Ground-state bootstrap of a triangle of quartic oscillators with a tail

On the whole of ℝ⁴, with ħ = 1, H = ½(p_x² + p_y² + p_z² + p_w²) + V and
  V = 0.5(x² + y² + z² + w²) + 0.5(x⁴ + y⁴ + z⁴ + w⁴) + 0.5[(x² − y²)² + (x² − z²)² + (y² − z²)² + (z² − w²)²].
Bound the ground energy E₀ on both sides.

Bounds, including derived ones, are rounded outwards (lower ones down, upper ones up). Widths, growth factors and percentages come from the printed numbers, and keep two significant digits.

Expanded, V = 1.5x⁴ − x²y² − x²z² + 1.5y⁴ − y²z² + 2z⁴ − z²w² + w⁴ + 0.5x² + 0.5y² + 0.5z² + 0.5w². The ground state is invariant under w → −w, z → −z, y → −y, x → −x and (x, y) → (y, x). The partial derivatives of V are
  V_x = 6x³ − 2xy² − 2xz² + x
  V_y = −2x²y + 6y³ − 2yz² + y
  V_z = −2x²z − 2y²z + 8z³ − 2zw² + z
  V_w = −2z²w + 4w³ + w
Stationarity, ⟨[H, O]⟩ = 0, gives
  O = xp_x: ⟨p_x²⟩ = 6⟨x⁴⟩ − 2⟨x²y²⟩ − 2⟨x²z²⟩ + ⟨x²⟩
  O = zp_z: ⟨p_z²⟩ = −2⟨x²z²⟩ − 2⟨y²z²⟩ + 8⟨z⁴⟩ − 2⟨z²w²⟩ + ⟨z²⟩
  O = wp_w: ⟨p_w²⟩ = −2⟨z²w²⟩ + 4⟨w⁴⟩ + ⟨w²⟩
So E₀ = ⟨ε⟩, with ε = 4.5x⁴ − 3x²y² − 3x²z² + 4.5y⁴ − 3y²z² + 6z⁴ − 3z²w² + 3w⁴ + x² + y² + z² + w².

Every state has ⟨O†O⟩ ≥ 0, and the ground state also has ⟨O†[H, O]⟩ ≥ 0, as O cannot lower its energy. For O = ∂_x + W, with a polynomial W, these are ⟨P⟩ ≥ 0 and ⟨N⟩ ≥ 0, where
  P = xV_x + W² − W_x, N = ½V_xx − 2WV_x + 0.5|∇W|², and likewise in the other variables.

From below:
  O = ∂_x + 1.3x: P₁ = 6x⁴ − 2x²y² − 2x²z² + 2.69x² − 1.3
  O = ∂_y + 1.3y: P₂ = −2x²y² + 6y⁴ − 2y²z² + 2.69y² − 1.3
  O = ∂_z + 1.3z: P₃ = −2x²z² − 2y²z² + 8z⁴ − 2z²w² + 2.69z² − 1.3
  O = ∂_w + 1.3w: P₄ = −2z²w² + 4w⁴ + 2.69w² − 1.3
  ε − 0.5P₁ − 0.5P₂ − 0.5P₃ − 0.5P₄ = 1.5x⁴ − x²y² − x²z² + 1.5y⁴ − y²z² + 2z⁴ − z²w² + w⁴ − 0.345x² − 0.345y² − 0.345z² − 0.345w² + 2.6
This equals 2.33 + vᵀGv, where the positive pivots of G's Gaussian elimination show that it is a sum of squares:
  v = (w², z², y², x², 1), G = [1, −0.5, 0, 0, −0.1725; −0.5, 2, −0.5, −0.5, −0.1725; 0, −0.5, 1.5, −0.5, −0.1725; 0, −0.5, −0.5, 1.5, −0.1725; −0.1725, −0.1725, −0.1725, −0.1725, 0.27], pivots ≈ 1.0, 1.8, 1.4, 1.1, 0.032
Hence E₀ ≥ 2.33.

From above:
  O = ∂_x + 3.3x: N₅ = −39.6x⁴ + 13.2x²y² + 13.2x²z² + 2.4x² − y² − z² + 5.945
  O = ∂_y + 3.3y: N₆ = 13.2x²y² − 39.6y⁴ + 13.2y²z² − x² + 2.4y² − z² + 5.945
  O = ∂_z + 3.7z: N₇ = 14.8x²z² + 14.8y²z² − 59.2z⁴ + 14.8z²w² − x² − y² + 4.6z² − w² + 7.345
  O = ∂_w + 2.7w: N₈ = 10.8z²w² − 21.6w⁴ − z² + 0.6w² + 4.145
  −ε − 0.2N₅ − 0.2N₆ − 0.2N₇ − 0.2N₈ = 3.42x⁴ − 2.28x²y² − 2.6x²z² + 3.42y⁴ − 2.6y²z² + 5.84z⁴ − 2.12z²w² + 1.32w⁴ − 1.08x² − 1.08y² − 1.32z² − 0.92w² − 4.676
This equals −5.95 + vᵀGv:
  v = (w², z², y², x², 1), G = [1.32, −1.06, 0, 0, −0.46; −1.06, 5.84, −1.3, −1.3, −0.66; 0, −1.3, 3.42, −1.14, −0.54; 0, −1.3, −1.14, 3.42, −0.54; −0.46, −0.66, −0.54, −0.54, 1.274], pivots ≈ 1.3, 5.0, 3.1, 2.4, 0.086
Hence E₀ ≤ 5.95.

Give weight 1 to x, y, z and w and weight 2 to each momentum. Both conditions, for all O up to a total weight, and stationarity, for products of two such O, form a semidefinite program in the moments. Its least and greatest ⟨H⟩ bound E₀, and its duals are checked exactly. The width between the bounds is relative to the zero-point energy, E₀ − min V ≈ 3.30.

constraints | free moments | lower | upper | width | seconds
⟨V⟩ with position moments only | 10 | 0 | none | — | 0.07
weight 2, without ⟨O†[H, O]⟩ ≥ 0 | 10 | 2.36 | none | — | 0.1
weight 2 (19 operators) | 10 | 2.36 | 5.55 | 0.97 | 0.1
weight 3 (55 operators) | 27 | 3.285 | 3.41 | 0.038 | 0.5
weight 4 (140 operators) | 60 | 3.29569 | 3.2983 | 7.9×10⁻⁴ | 2
weight 5 (316 operators) | 127 | 3.2958184 | 3.2958306 | 3.7×10⁻⁶ | 8
weight 6 (660 operators) | 245 | 3.29582094 | 3.29582103 | 2.7×10⁻⁸ | 91

Trial states give E₀ ≤ 3.3009 (Hartree product) and E₀ ≤ 3.29582165 (15 oscillator states a variable). The bootstrap's upper bound passes the first at weight 4.

With constraints left out at weight 4, each bound's distance from the opposite end of the best interval, [3.29582094, 3.29582103], grows by the factor in brackets:

restriction | lower | upper
momenta appear in no product | 3.272 (×180) | 5.55 (×910)
no O above weight 2 mixes three variables | 3.29568 (×1.1) | 3.2985 (×1.1)
⟨O†[H, O]⟩ ≥ 0 only to weight 3, stationarity kept | 3.285 (×83) | 3.41 (×46)
no O of weight 4 acts on z | 3.2915 (×33) | 3.348 (×21)
no O of weight 4 acts on w | 3.2937 (×16) | 3.323 (×11)

The same constraints bound other means. The further columns are uncertified.

mean of | certified at weight 4 | a loose optimum at weight 2, without ⟨O†[H, O]⟩ ≥ 0 | Hartree product state
x² | [0.25071, 0.25168] | 0.3774 | 0.25
z² | [0.2382, 0.2395] | 0.38 | 0.24
w² | [0.27062, 0.27132] | 0.38 | 0.27
x²y² | [0.06553, 0.06630] | 0.14 | 0.063
z²w² | [0.06723, 0.06797] | 0.14 | 0.064
y²w² | [0.06788, 0.06862] | 0.14 | 0.068
x⁴ | [0.17072, 0.17108] | 0.1425 | 0.17
p_x² | [1.0193, 1.0205] | 0.66 | 1.02

The loose optimum has ⟨x⁴⟩/⟨x²⟩² = 1.00, as if |x| took a single value, while the true ratio is in [2.695, 2.722]. O = w + 0.04z²w − 0.08w³ has zero mean, ⟨O[H, O]⟩ ≤ 0.4501 and ⟨O²⟩ ≥ 0.245, so E₁ − E₀ ≤ 1.838 (diagonalization gives 1.831). A Gaussian with variances 0.24, 0.24, 0.23 and 0.26 gives E₀ ≤ 3.3618, above the best upper bound by 2.0% of the zero-point energy.